Is BCl₂⁺ linear or bent?

Let ρ be the departure of the Cl–B–Cl angle of BCl₂⁺ from 180°, in radians, and model the bend as motion in a whole plane with radius ρ. In cm⁻¹,

H = −2.62∇² + V, V = 9892ρ² + 1547ρ⁴.

V was fitted to CCSD(T)/def2-TZVPP energies along a relaxed scan to ρ = 0.8 (rms error 1 cm⁻¹), and K = 2.62 comes from the mass-weighted length of that path's inner part; the rounded numbers define H. Its levels E(n, ℓ) have n radial nodes and angular momentum ℓ. Bound γ = 1 − 4[E(0,1) − E(0,0)]/[E(1,0) − E(0,0)], which is −1 for a harmonic linear molecule and +1 for a rigidly bent one. All claims are about this model, not about experiment.

Bounds, including derived ones, are rounded outwards (lower ones down, upper ones up). Slacks come from the printed numbers.

V is lowest at 180°, with harmonic quantum 2√(2.62·9892) = 322.0. Put t = ρ². The uncertainty relation in sector ℓ is ⟨−∇²⟩⟨t⟩ ≥ (ℓ + 1)², so a line under V(t) gives a bound. V exceeds its tangent at t = b by 1547(t − b)². For ℓ = 0, b = 0.02 gives −0.619 + 2√(2.62·9953.88), so E(0,0) ≥ 322.36. For ℓ = 1, b = 0.03 gives −1.392 + 4√(2.62·9984.82), so E(0,1) ≥ 645.57. For ℓ = 2, b = 0.05 gives −3.87 + 6√(2.62·10046.7), so E(0,2) ≥ 969.5.

From above, the radial function ρ^p exp(−kt) has ⟨tʲ⟩ = (p + 1)…(p + j)/(2k)ʲ and kinetic energy 2Kk(1 + ℓ²/p), or 2Kk at ℓ = 0. For ℓ = 0, p = 0 and k = 30.9 give kinetic energy 161.91600 and ⟨V⟩ = 160.06472 + 0.81011, so E(0,0) ≤ 322.7909. For ℓ = 1, p = 1 and k = 31 give kinetic energy 324.88000 and ⟨V⟩ = 319.09677 + 2.41467, so E(0,1) ≤ 646.3915. For ℓ = 2, p = 2 and k = 31 give kinetic energy 487.32000 and ⟨V⟩ = 478.64516 + 4.82934, so E(0,2) ≤ 970.7946.

Barta's bound, the least local energy Hψ/ψ of a nodeless radial function, can follow the shape of V. The function exp(−42.8004t)(1 + 0.2t)^60 has local energy

(322.788 + 129.414t − 4.44357t² + 246.558t³ + 61.88t⁴)/(1 + 0.2t)²,

which dips to 322.78819 at t = 0 and 322.78805 at t = 0.035. The table gives its minimum, checked by Sturm's theorem, and each bound's slack, which is its distance to the opposite bound in the last row of the final table, relative to the zero-point energy 322.8.

ℓ | Barta's function | bound | slack | slack of the tangent | slack from above
0 | exp(−42.8004t)(1 + 0.2t)^60 | 322.7880 | 0.00070% | 0.13% | 0.00020%
1 | ρ exp(−34.6994t)(1 + 0.633t)^6.1 | 646.366 | 0.0072% | 0.25% | 0.00070%
2 | ρ² exp(−35.0667t)(1 + 0.582t)^7.2 | 970.750 | 0.013% | 0.40% | 0.0011%

E(1,0) has a node, so Barta's bound does not reach it. Write V = −8.471372 + 10120.956ρ² + 1547(ρ² − 0.074)², and replace the square of R = ρ² − 0.074 by RPR ≤ R², where P projects on N states of the oscillator in front, as Bazley and Fox do. That lowers every level and leaves a finite matrix. With Ritz values from above, in N + 1 states:

N | E(0,0) | E(0,1) | E(0,2) | E(1,0) | γ | time
1 | [322.39, 322.80] | [645.59, 646.40] | [969.5, 970.8] | [968.9, 971.7] | [−1.006, −0.988] | 10 ms
2 | [322.79022, 322.79025] | [646.38923, 646.38926] | [970.79105, 970.79107] | [969.9, 971.7] | [−1.0003, −0.9947] | 10 ms
3 | [322.79024, 322.79025] | [646.38924, 646.38926] | [970.79105, 970.79107] | [971.59682, 971.59686] | [−0.995042, −0.995041] | 10 ms

So in this model BCl₂⁺ is close to the linear limit. E(1,0) − E(0,2), which is zero for an oscillator, lies in [0.80575, 0.80581]; first order in 1547ρ⁴ gives 2·1547·2.62/9892 = 0.819.

Gaps and ratios use the printed bounds unless stated. Intermediate decimals and uncertified values are each rounded from full precision. The verdict uses the row N = 3.